A wire network of eight cells at flux 1/10 per square

· · · 1 ·
· · · 2 2
· · 3 4 ·
5 6 7 8 ·

Equal digits mark the unit squares of one cell, and thin wires follow the cells' outlines. With f = 1/10 flux quanta per square, bound the lowest eigenvalue λ of (−i d/ds − a)², where a is the vector potential along a wire and junctions are Kirchhoff. In a superconductor, λ sets the Little–Parks shift of Tc.

Bounds are rounded outwards (lower ones down, upper ones up). Percentages come from the printed bounds.

From the picture's lower left corner, the junctions are at A(3, 3), B(4, 3), C(3, 2), D(4, 2), E(1, 1), F(2, 1), G(3, 1), H(4, 1), I(1, 0), J(2, 0), K(3, 0). A ring of length P whose flux is δ from an integer costs at least (2πδ/P)². Share out each wire's kinetic energy among rings:

cells enclosed | wires | P | flux | level | share | share×level ≥
1 | AB AB′ | 4 | 1/10 | π²/400 | 1/2 | 0.0123
3 | CF CG FG | 4 | 1/10 | π²/400 | 1/3 | 0.0082
4 | CD CG DH GH | 4 | 1/10 | π²/400 | 1/6 | 0.0041
5 | EI EI′ | 4 | 1/10 | π²/400 | 1/3 | 0.0082
7 | FG FJ GK JK | 4 | 1/10 | π²/400 | 1/6 | 0.0041
8 | GH GK HK | 4 | 1/10 | π²/400 | 1/3 | 0.0082
1, 2 | AB′ AC BD CD | 8 | 3/10 | 9π²/1600 | 1/2 | 0.0277
2, 4 | AB AC BD CG DH GH | 8 | 3/10 | 9π²/1600 | 1/6 | 0.0092
3, 7 | CF CG FJ GK JK | 6 | 1/5 | π²/225 | 1/6 | 0.0073
5, 6 | EF EI′ FJ IJ | 6 | 1/5 | π²/225 | 1/2 | 0.0219
7, 8 | FG FJ GH HK JK | 6 | 1/5 | π²/225 | 1/6 | 0.0073
2, 3, 4 | AB AC BD CF DH FG GH | 10 | 2/5 | 4π²/625 | 1/6 | 0.0105
2, 4, 8 | AB AC BD CG DH GK HK | 10 | 2/5 | 4π²/625 | 1/6 | 0.0105
5, 6, 7 | EF EI′ FG GK IJ JK | 8 | 3/10 | 9π²/1600 | 1/6 | 0.0092
3, 4, 6, 7, 8 | CD CF DH EF EI HK IJ JK | 10 | 1/2 | π²/100 | 1/3 | 0.0328

No wire's shares may exceed 1 in all, and each wire collects share×level from every ring through it. The phase θ is for later.

wire | cells beside it | ℓ | θ = 2πf∫x dy | share used | cost per probability
AB | 1, 2 | 1 | 0 | 1 | 0.0123 + 0.0092 + 0.0105 + 0.0105 = 0.0425
AB′ | 1 | 3 | −π/5 | 1 | 0.0123 + 0.0277 = 0.0400
AC | 2 | 1 | −3π/5 | 1 | 0.0277 + 0.0092 + 0.0105 + 0.0105 = 0.0579
BD | 2 | 3 | −π | 1 | 0.0277 + 0.0092 + 0.0105 + 0.0105 = 0.0579
CD | 2, 4 | 1 | 0 | 1 | 0.0041 + 0.0277 + 0.0328 = 0.0646
CF | 3 | 2 | −2π/5 | 1 | 0.0082 + 0.0073 + 0.0105 + 0.0328 = 0.0588
CG | 3, 4 | 1 | −3π/5 | 1 | 0.0082 + 0.0041 + 0.0092 + 0.0073 + 0.0105 = 0.0393
DH | 4 | 1 | −4π/5 | 1 | 0.0041 + 0.0092 + 0.0105 + 0.0105 + 0.0328 = 0.0671
EF | 6 | 1 | 0 | 1 | 0.0219 + 0.0092 + 0.0328 = 0.0639
EI | 5, 6 | 1 | −π/5 | 2/3 | 0.0082 + 0.0328 = 0.0410
EI′ | 5 | 3 | 0 | 1 | 0.0082 + 0.0219 + 0.0092 = 0.0393
FG | 3, 7 | 1 | 0 | 1 | 0.0082 + 0.0041 + 0.0073 + 0.0105 + 0.0092 = 0.0393
FJ | 6, 7 | 1 | −2π/5 | 1 | 0.0041 + 0.0073 + 0.0219 + 0.0073 = 0.0406
GH | 4, 8 | 1 | 0 | 1 | 0.0041 + 0.0082 + 0.0092 + 0.0073 + 0.0105 = 0.0393
GK | 7, 8 | 1 | −3π/5 | 1 | 0.0041 + 0.0082 + 0.0073 + 0.0105 + 0.0092 = 0.0393
HK | 8 | 2 | −4π/5 | 1 | 0.0082 + 0.0073 + 0.0105 + 0.0328 = 0.0588
IJ | 6 | 1 | 0 | 1 | 0.0219 + 0.0092 + 0.0328 = 0.0639
JK | 7 | 1 | 0 | 1 | 0.0041 + 0.0073 + 0.0073 + 0.0092 + 0.0328 = 0.0607

The cheapest wire bounds the whole, so λ ≥ 0.0393, set by CG, EI′, FG, GH and GK. From above, London's trial state has constant modulus. If its phase winds (0, 0, 0, 0, 0, 0, 0, 0) times around the cells, its loop currents 2πj obey Kirchhoff's equations, with lengths as resistances and winding − flux as the source:

4j₁ − j₂ = −1/10
−j₁ + 6j₂ − j₄ = −1/5
4j₃ − j₄ − j₇ = −1/10
−j₂ − j₃ + 4j₄ − j₈ = −1/10
4j₅ − j₆ = −1/10
−j₅ + 4j₆ − j₇ = −1/10
−j₃ − j₆ + 4j₇ − j₈ = −1/10
−j₄ − j₇ + 4j₈ = −1/10

Thus j ≈ (−0.03769, −0.05077, −0.05850, −0.06694, −0.03780, −0.05121, −0.06705, −0.05850), and Σj×(right side) ≈ 0.04792. Times 4π², over the total length 26, this gives λ ≤ 0.07277. The windings (0, 1, 0, 0, 0, 0, 0, 0) give the next-lowest value, 0.1968.

Solving on each wire gives an exact count. The levels below k² number Σ⌊kℓ/π⌋ plus the negative pivots of the Hermitian matrix with diagonal Σ cot kℓ and off-diagonals −Σexp(iθ)/sin kℓ.

Here every kℓ is below π, so only the pivots count.

k | pivots, A to K | count
0.2669 | 8.28, 2.60, 8.92, 5.60, 8.28, 10.3, 10.3, 4.24, 4.60, 4.38, 0.0055 | 0
0.267 | 8.28, 2.59, 8.92, 5.60, 8.28, 10.3, 10.3, 4.23, 4.60, 4.38, −0.00036 | 1

The count gives 0.071235 ≤ λ ≤ 0.071289. The rings reach 55% of that upper bound, and London's exceeds it by 2.1%.

The three methods at this and other fields:

flux f | rings' bound, best shares | λ | London's bound | windings
1/20 | 0.0106 | 0.0181 to 0.0182 | 0.0182 | (0, 0, 0, 0, 0, 0, 0, 0)
1/10 | 0.0415 | 0.071235 to 0.071289 | 0.0728 | (0, 0, 0, 0, 0, 0, 0, 0)
1/5 | 0.0986 | 0.210 to 0.211 | 0.261 | (0, 1, 0, 0, 0, 0, 0, 0)
3/10 | 0.125 | 0.242 to 0.243 | 0.366 | (0, 1, 0, 0, 0, 0, 1, 0)
2/5 | 0.0605 | 0.270 to 0.271 | 0.479 | (0, 1, 0, 1, 0, 0, 1, 0)
1/2 | 0.154 | 0.281 to 0.282 | 0.481 | (0, 1, 0, 1, 1, 0, 1, 0)